Ground state of 5 particles with the inverse-cube repulsion 1/r³ on a cone

5 identical classical particles lie on the cone z = ρ, ρ ≤ 1 (ρ is the distance from the z axis). Each of the 10 pairs adds v = 1/r³, with r the straight-line distance. Enclose the lowest energy E₀ over all configurations.

Bounds, including the cost of any other n, are rounded outwards (lower ones down, upper ones up). Gaps come from the printed bounds.

The tangent in r² at r = 1.58 gives v ≥ 0.63382 − 0.15234r² (rounded outwards). All points lie in a ball of squared radius 1, so Σ_pairs r² ≤ 25, and E₀ ≥ 2.529. A regular 5-gon at ρ = 1 has the distances 1.176, 1.902. Unrounded, they give v = 0.616, 0.145, so E₀ ≤ 3.805.

The best of 600 numerical descents (point group C4v), with its particles grouped by place on the meridian, and with distances and energies from the unrounded positions:
particles | ρ | z | azimuths φ (°) | nearest r | Σv within
1 | 0 | 0 | – | 1.414 | 0
4 | 1 | 1 | 0 90 180 270 | 1.414 | 1.664214
Pairs between rows add 1.414214. The total, verified and rounded up, gives E₀ ≤ 3.07843.

Let K(x, x′) = Σ_m K_m(s, s′) cos m(φ − φ′), s being the place on the meridian. If each K_m is a positive semidefinite form in a few functions of s, then Σ_ij K, with i = j included, is a sum of squares. Subtracting it and sharing the one-body terms among the pairs gives E₀ ≥ 10 min [v − 2K(x, x′) + W(x) + W(x′)] with W = −K(x, x)/4. With functions adapted to the trial configuration above, a semidefinite program picks K at sampled positions, and the minimum is then bounded rigorously on small cells that cover all positions. Its dual, the relaxed optimum, is a pair distribution that no configuration need have. The table gives its (uncertified) particle count and mean z in zones cut midway between the rows above, omitting zones with under 0.01 and merging neighbours whose means nearly coincide. Gaps are relative to 5a|v′(a)| = 5.35, with a = 1.41 the median nearest distance.
functions for m = 0, 1, … | relaxed optimum | lower bound | gap | seconds
2 1 | 5 at 1 | 2.528 | 10% | 4.8
3 2 1 | 1 at ≈0, 4 at 1 | 3.07832 | 0.0021% | 4.8

A harmonic costs nothing on a thin ring where its own sum vanishes. On the trial's largest row, the unrounded angles give Σ_ij cos m(φ − φ′) = 0 for m = 1 to 2. Most of the best kernel's gap of 0.00011 is lost in passing from sampled positions to whole cells.

The number n of particles with z < 0.5 is 1 in the trial and 1 in the best kernel's relaxed optimum. Once n is fixed, pairs with two, one or no particles there can have separate minima. For n = 1 a new kernel gives 4 × 0.35125454 + 6 × 0.27888442 ≥ 3.07832. One more kernel is made for n = 0 and one for n = 2 to 5 together (14 s in all), and each n takes the best bound from any kernel, the earlier ones included:
n | E, at least
0 | 3.43400
1 | 3.07832
2 | 4.99759
3 | 7.52137
4 to 5 | 10.61874
Every ground state thus has n = 1, and any other n costs at least 0.35 more. In all, 3.07832 ≤ E₀ ≤ 3.07843, a gap of 0.0021% against the tangent's 10%.